Building the Kantorovich potential of three electrons on 6 sites of a triangular lattice

A finite lattice model has three electrons, at most one per site. Along two unit vectors at 60°, the sites are A (2,0), B (3,0), C (0,1), D (1,1), E (2,1), F (1,2):

     A B
  C D E
     F

The softened Coulomb pair energy 500/√(r² + 4) is rounded to w = 224, 189, 177, 151 at squared distances r² = 1, 3, 4, 7. The mean occupations are ρ = A 0.3, B 0.6, C 0.75, D 0.3, E 0.55, F 0.5. A plan is a mixture of configurations (lists of occupied sites) with these means, and V is the least mean repulsion of any plan. No quantum state with these occupations has less.

The pair energies are
    B   C   D   E   F
A 224 189 224 224 189
B     151 189 224 177
C         224 177 189
D             224 224
E                 224

Given any potential u on the sites, call a configuration's repulsion minus its sum of u its net energy. If c is the lowest of the 20 net energies, averaging gives V ≥ c + Σ u_i ρ_i. Start from the Hartree potential Σ_{j≠i} w_ij ρ_j, rounded: u = A 561, B 449, C 406, D 584, E 514, F 495. The lowest is ADF, with c = 637 − 561 − 584 − 495 = −1003, so V ≥ −1003 + 1447.6 = 444.6.

If every lowest configuration has at most k electrons in a set S, but ρ(S) > k, raising u on S by δ gains δ(ρ(S) − k), until a fuller configuration ties. Each step scans many sets for an S with a large gain. It lists the configurations that are lowest, then one that ties with them soonest and its present net energy.
1. S = BCEF has ρ = 2.4 but gets 1 from ADF. BDF has 2 there, at 590 − 449 − 584 − 495 = −938, so δ = 65. Now u = (561, 514, 471, 584, 579, 560), c = −1068, V ≥ 535.6.
2. S = C has ρ = 0.75 but gets none from ADF, BDF. BCF has 1 there, at 517 − 514 − 471 − 560 = −1028, so δ = 40. Now u = (561, 514, 511, 584, 579, 560), c = −1068, V ≥ 565.6.
3. S = CDE has ρ = 1.6 but gets 1 from ADF, BCF, BDF. ACE has 2 there, at 590 − 561 − 511 − 579 = −1061, so δ = 7. Now u = (561, 514, 518, 591, 586, 560), c = −1075, V ≥ 569.8.
4. S = BE has ρ = 1.15 but gets at most 1 from ACE, ADF, BCF, BDF. BCE has 2 there, at 552 − 514 − 518 − 586 = −1066, so δ = 9. Now u = (561, 523, 518, 591, 595, 560), c = −1084, V ≥ 571.15.
5. S = CD has ρ = 1.05 but gets 1 from ACE, BCE, BCF, BDF. CDE has 2 there, at 625 − 518 − 591 − 595 = −1079, so δ = 5. Now u = (561, 523, 523, 596, 595, 560), c = −1089, V ≥ 571.4.
6. S = EF has ρ = 1.05 but gets 1 from ACE, BCE, BCF, BDF, CDE. CEF has 2 there, at 590 − 523 − 595 − 560 = −1088, so δ = 1. Now u = (561, 523, 523, 596, 596, 561), c = −1090, V ≥ 571.45.

The lowest configurations can now be mixed into ρ, and such a plan attains the bound:
probability | configuration | repulsion | sum of u
0.3 | ACE | 189 + 224 + 177 = 590 | 1680
0.25 | BDF | 189 + 177 + 224 = 590 | 1680
0.2 | BCF | 151 + 177 + 189 = 517 | 1607
0.15 | BCE | 151 + 224 + 177 = 552 | 1642
0.05 | CDE | 224 + 177 + 224 = 625 | 1715
0.05 | CEF | 177 + 189 + 224 = 590 | 1680
Hence V = 0.3·590 + 0.25·590 + 0.2·517 + 0.15·552 + 0.05·625 + 0.05·590 = 571.45, which is 152.3 below the mean field, Σ_{i<j} w_ij ρ_i ρ_j ≈ 723.75. Relative to that 152.3, the gap was 83% initially, 24% after step 1, 1.1% after step 3 and 0.033% after step 5.

Other starting points would have given:
trial potential | u, rounded | lowest | V ≥ | gap
zero | 0, 0, 0, 0, 0, 0 | BCF | 517 | 36%
the Fermi–Amaldi potential, 2/3 of Σ_{j≠i} w_ij ρ_j | 374, 299, 271, 389, 342, 330 | ADF | 508.65 | 41%
the potential of ρ less the one unit of charge nearest the site (its own first) | 404, 359, 350, 427, 413, 383 | BDF | 566.85 | 3.0%